Weighted cluster bounds for the infinite-U Hubbard model on a chain with triangles and five sites per cell at n = 4/5

Spin-½ electrons move on an infinite one-dimensional lattice with sites A, B, C, D and E in each cell, and the operators c are projected so that no site is doubly occupied. Each cell's bonds, with the far end's cell offset in brackets, are of three types:
  α: A–B, A–D, B–D
  β: A–E, B–E, D–E, C–A(1), C–B(1), C–D(1)
  γ: C–E
Each site has four bonds.

  H = −Σ_bonds t T_ij,

with T_ij = Σ_σ (c†_iσ c_jσ + h.c.) and n_i = n_i↑ + n_i↓. Here t = −1. There are n = 4/5 electrons per site, or 4 per cell, and e is the ground-state energy per site. How well do clusters of 2 to 10 sites bound e from below?

Bounds are rounded outwards (lower ones down, upper ones up), and a tiny safety margin can shift even round values. Gaps and percentages come from the printed numbers.

Single bonds. Sharing each site's terms equally among its bonds writes H − μ Σ n_i, with μ = 4, as a sum of two-site operators h.
  α, 3 per cell (1 = A, 2 = B): h = T_12 − (n_1 + n_2). With N = 0 to 2 electrons the lowest levels are 0, −2 and −2.
  β, 6 per cell (1 = A, 2 = E): the same h as α.
  γ, 1 per cell (1 = C, 2 = E): the same h as α.
A cell has ⟨Σ n_i⟩ = 4, so e ≥ [3 × (−2) + 6 × (−2) − 2 + 4 × 4]/5 = −0.8000.

Upper bounds come from trial states. Uncorrelated sites, filled at random, have energy 0. A Fermi sea with one fixed spin direction on each site (a net spin of 0.40 per site) gives e ≤ −0.74191. A matrix-product state of bond dimension 16 gives e ≤ −0.74191, with Sᶻ = 2 per cell. A gap is the distance from a lower bound to −0.74191, relative to the energy 0.74191 gained over the uncorrelated sites.

Anderson's clusters. Averaging a ground state over the lattice's symmetries keeps its energy and gives equivalent terms equal means. The equivalent sites are A ~ B ~ D and C ~ E. So if a cluster operator h has the same total coefficient, for each type of term, as one cell of H − μ Σ n_i, then 5e − 4μ = ⟨h⟩, which is at least the lowest level λ of h over all sectors of particle number and Sᶻ. Each bound has its own best μ, and a cluster's means refer to a mixture of the lowest states of h with the right density. Several clusters (I, II, …) may share h, and then their λ add. In equal sharing, each of them counts once for every symmetric copy that it has per cell. The table gives the lower bound on e when each total is shared equally, and when the shares are optimized. Sites are named by position, so B1 is site B of cell 1.
row | sites | shape | bonds | largest sector | equal weights | optimized | gap | seconds
(a) | A0 B0 E0; A0 C0 E0 | triangle; path | 1α 2β; 1β 1γ | 6 | −0.99718 | −0.80001 | 7.8% | <0.1
(b) | A0 B0 C0 E0 | triangle, one dangling site | 1α 2β 1γ | 12 | −0.93684 | −0.80001 | 7.8% | <0.1
(c) | A0 B0 C0 D0 E0 | four triangles, one dangling site | 3α 3β 1γ | 30 | −0.93684 | −0.80001 | 7.8% | <0.1
(d) | C0 E0 A1 B1 D1 E1 | seven triangles, one dangling site | 3α 6β 1γ | 90 | −0.76391 | −0.75138 | 1.3% | <0.1
(e) | A0 C0 E0 A1 B1 D1 E1 | seven triangles, two dangling sites | 3α 7β 1γ | 210 | −0.76695 | −0.74951 | 1.0% | 0.2
(f) | C0 E0 A1 B1 C1 D1 E1 | seven triangles, two dangling sites | 3α 6β 2γ | 210 | −0.76770 | −0.74642 | 0.61% | 0.2
(g) | A0 B0 C0 D0 E0 A1 B1 D1 | eight triangles | 6α 6β 1γ | 560 | −0.75389 | −0.75389 | 1.6% | 0.2
(h) | A0 C0 E0 A1 B1 C1 D1 E1 | seven triangles, three dangling sites | 3α 7β 2γ | 560 | −0.77602 | −0.74642 | 0.61% | 0.5
(i) | A0 B0 C0 D0 E0 A1 B1 D1 E1 | eleven triangles | 6α 9β 1γ | 1680 | −0.75370 | −0.74642 | 0.61% | 0.9
(j) | C0 A1 B1 C1 D1 E1 A2 B2 D2 E2 | 14 triangles | 6α 12β 1γ | 4200 | −0.75606 | −0.74642 | 0.61% | 3
With equal weights (e), (f), (h) and (j) each lose to some smaller cluster. Optimized, (d) with 6 sites beats every equal-weight row. At equal size, optimized (h) beats (g) despite having fewer bonds.

Number the sites as listed, from 1. Row (d) has bonds α 34 35 45, β 13 14 15 36 46 56, γ 12. Its optimized weights, at μ = 1.75, round to
  h = 3(T_34 + T_35 + T_45)/3 + 3.86(T_13 + T_14 + T_15)/3 + 2.14(T_36 + T_46 + T_56)/3 + T_12 − 5.25(n_3 + n_4 + n_5)/3 − 2.77 n_1 − 0.24 n_2 − 0.49 n_6.
With 0, 1, 2, … electrons the lowest levels are about 0.00, −4.24, −6.99, −9.74, −10.754, −10.758, −8.75. The proved minimum gives e ≥ [−10.75754 + 1.75 × 4]/5 ≥ −0.75151. A separate certificate, not shown, has less rounded coefficients, and its own minimum over all particle numbers gives −0.75138.

Row (f) has bonds α 34 36 46, β 13 14 16 37 47 67, γ 12 57. In its certificate, at μ = 2, h is the sum over rows of the coefficient times the average of the operators.
operators | equal share | mean at equal shares (uncertified) | optimized coefficient, rounded
n_i on C and E, total −4:
  n_1, n_7 | 1/2 | 0.73 | −3.73
  n_2, n_5 | 1/2 | 0.90 | −0.27
The terms that leave no choice add 3(T_34 + T_36 + T_46)/3 + 6(T_13 + T_14 + T_16 + T_37 + T_47 + T_67)/6 + (T_12 + T_57)/2 − 6(n_3 + n_4 + n_6)/3.
The levels are about 0.00, −3.60, −6.60, −9.60, −11.60, −11.731, −11.732, −10.00. The proved minimum gives e ≥ [−11.73237 + 2 × 4]/5 ≥ −0.74648. A separate certificate with less rounded coefficients gives −0.74642. Equal weights let ⟨n_2⟩ exceed ⟨n_1⟩ by 0.17, and the optimum brings both to about 0.83.

Reweighting (f) gains 0.02128, or 83% of its gap at equal weights.

The gap 0.00451 of (f) splits among the terms of H by the difference of their uncertified means:
term | coefficient per site | mean in the bound | in the best trial state | part of the gap
T_ij on α bonds | 0.6 | −0.43405 | −0.44342 | −0.0056
T_ij on β bonds | 1.2 | −0.37591 | −0.37497 | 0.0011
T_ij on γ bonds | 0.2 | −0.17446 | −0.12953 | 0.0090

Result: −0.74642 ≤ e ≤ −0.74191, a gap of 0.61%. The lower bound comes from the separate certificate for row (f).